Building a superpotential for a hollow Gaussian well, one function at a time

In the continuum in three dimensions, H = −∇² + V(r) (ħ = 1, mass ½), with V(r) = −6r²e^(−r²). Bound the lowest level E with ℓ = 0 by factorizing H. Errors are relative to the binding energy.

Bounds are rounded outwards (lower ones down, upper ones up). Errors come from the printed numbers, unless stated otherwise.

For ℓ = 0 and any φ(r), let A = d/dr − 1/r + φ. On reduced radial functions H = A†A + L, where L = V + φ′ + 2φ/r − φ², so E ≥ inf L (Barta), as A†A ≥ 0. If the solution of Au = 0 has a finite norm and energy, it gives the upper bound ⟨L⟩. Maximizing inf L is a convex problem. Of 27 candidate terms, each step adds the one that does best and can be rounded and proved in interval arithmetic, with near ties going to the shorter formula. A few of the others, picked by rank, are compared with it, using unrounded and uncertified optima. The tables give each step's bounds, L at a few radii, and the time to round and prove the lower bound. Errors are measured from the middle of the node count's interval.

1. Alone, r e^(−0.04r²) leaves an error of 116%. Using r/(4 + r²) instead would make it 1.1 times as large, and using r e^(−0.2r) instead would make it 1.2 times as large. With φ = 0.57r e^(−0.04r²), L = 1.71e^(−0.04r²) − 0.0456r²e^(−0.04r²) − 0.3249r²e^(−0.08r²) − 6r²e^(−r²) ≥ −0.956, tightest at r ≈ 1.1 and 4.4.
2. Adding r e^(−0.25r²) removes 20% of the error. That gain would be 71% as large with r/(4 + r²), under 1% with 1/√r and under 1% with a constant. With φ = 0.53r e^(−0.04r²) + 0.3r e^(−0.25r²), L = 1.59e^(−0.04r²) − 0.0424r²e^(−0.04r²) − 0.2809r²e^(−0.08r²) + 0.9e^(−0.25r²) − 0.15r²e^(−0.25r²) − 0.318r²e^(−0.29r²) − 0.09r²e^(−0.5r²) − 6r²e^(−r²) ≥ −0.853, tightest at r ≈ 1.2 and 4.1.
3. Adding r e^(−r²) removes 90% of the error. That gain would be 91% as large with r/(1 + r²), under 1% with 1/√r and under 1% with a constant. With φ = 0.3r e^(−0.04r²) + 0.792r e^(−0.25r²) − 1.1r e^(−r²), L = 0.9e^(−0.04r²) − 0.024r²e^(−0.04r²) − 0.09r²e^(−0.08r²) + 2.376e^(−0.25r²) − 0.396r²e^(−0.25r²) − 0.4752r²e^(−0.29r²) − 0.627264r²e^(−0.5r²) − 3.3e^(−r²) − 3.8r²e^(−r²) + 0.66r²e^(−1.04r²) + 1.7424r²e^(−1.25r²) − 1.21r²e^(−2r²) ≥ −0.481, tightest at r ≈ 1.1 and 2.3.
4. Adding r/(4 + r²) removes 48% of the error. That gain would be 37% as large with r e^(−0.5r). With φ = −0.5r e^(−0.04r²) − 0.39r e^(−0.25r²) − 1.42r e^(−r²) + 8.98r/(4 + r²), φ′ = (0.04r² − 0.5)e^(−0.04r²) + 0.195(r² − 2)e^(−0.25r²) + 1.42(2r² − 1)e^(−r²) − 8.98(2 + r)(r − 2)/(4 + r²)² and L ≥ −0.462, tightest at r ≈ 0.98, 2.3 and 10.

A validated node count gives −0.44177 < E < −0.44176.
step | lower | error | upper | error | L(0.3) | L(0.9) | L(1.5) | L(2.5) | L(5) | time
1 | −0.956 | 116% | u ∉ L² | – | 1.177 | −0.789 | −0.564 | −0.194 | −0.890 | 8 ms
2 | −0.853 | 93% | u ∉ L² | – | 1.893 | −0.486 | −0.703 | −0.462 | −0.767 | 20 ms
3 | −0.481 | 8.9% | u ∉ L² | – | −0.146 | −0.469 | −0.466 | −0.477 | −0.217 | 40 ms
4 | −0.462 | 4.6% | −0.4378 | 0.90% | −0.281 | −0.461 | −0.459 | −0.461 | −0.172 | 70 ms

Refitting without one term multiplies the final unrounded error by 1.5 (r e^(−0.04r²)), 1.3 (r e^(−0.25r²)), 14 (r e^(−r²)) and 1.9 (r/(4 + r²)). At step 4 the dual optimum (uncertified), the lowest-energy distribution that these terms can't rule out, puts probabilities 0.473, 0.510 and 0.017 at r ≈ 0.979, 2.31 and 10.5. Its ⟨r⟩ ≈ 1.82 and ⟨V⟩ ≈ −1.12 compare with the true 1.69 and −1.15.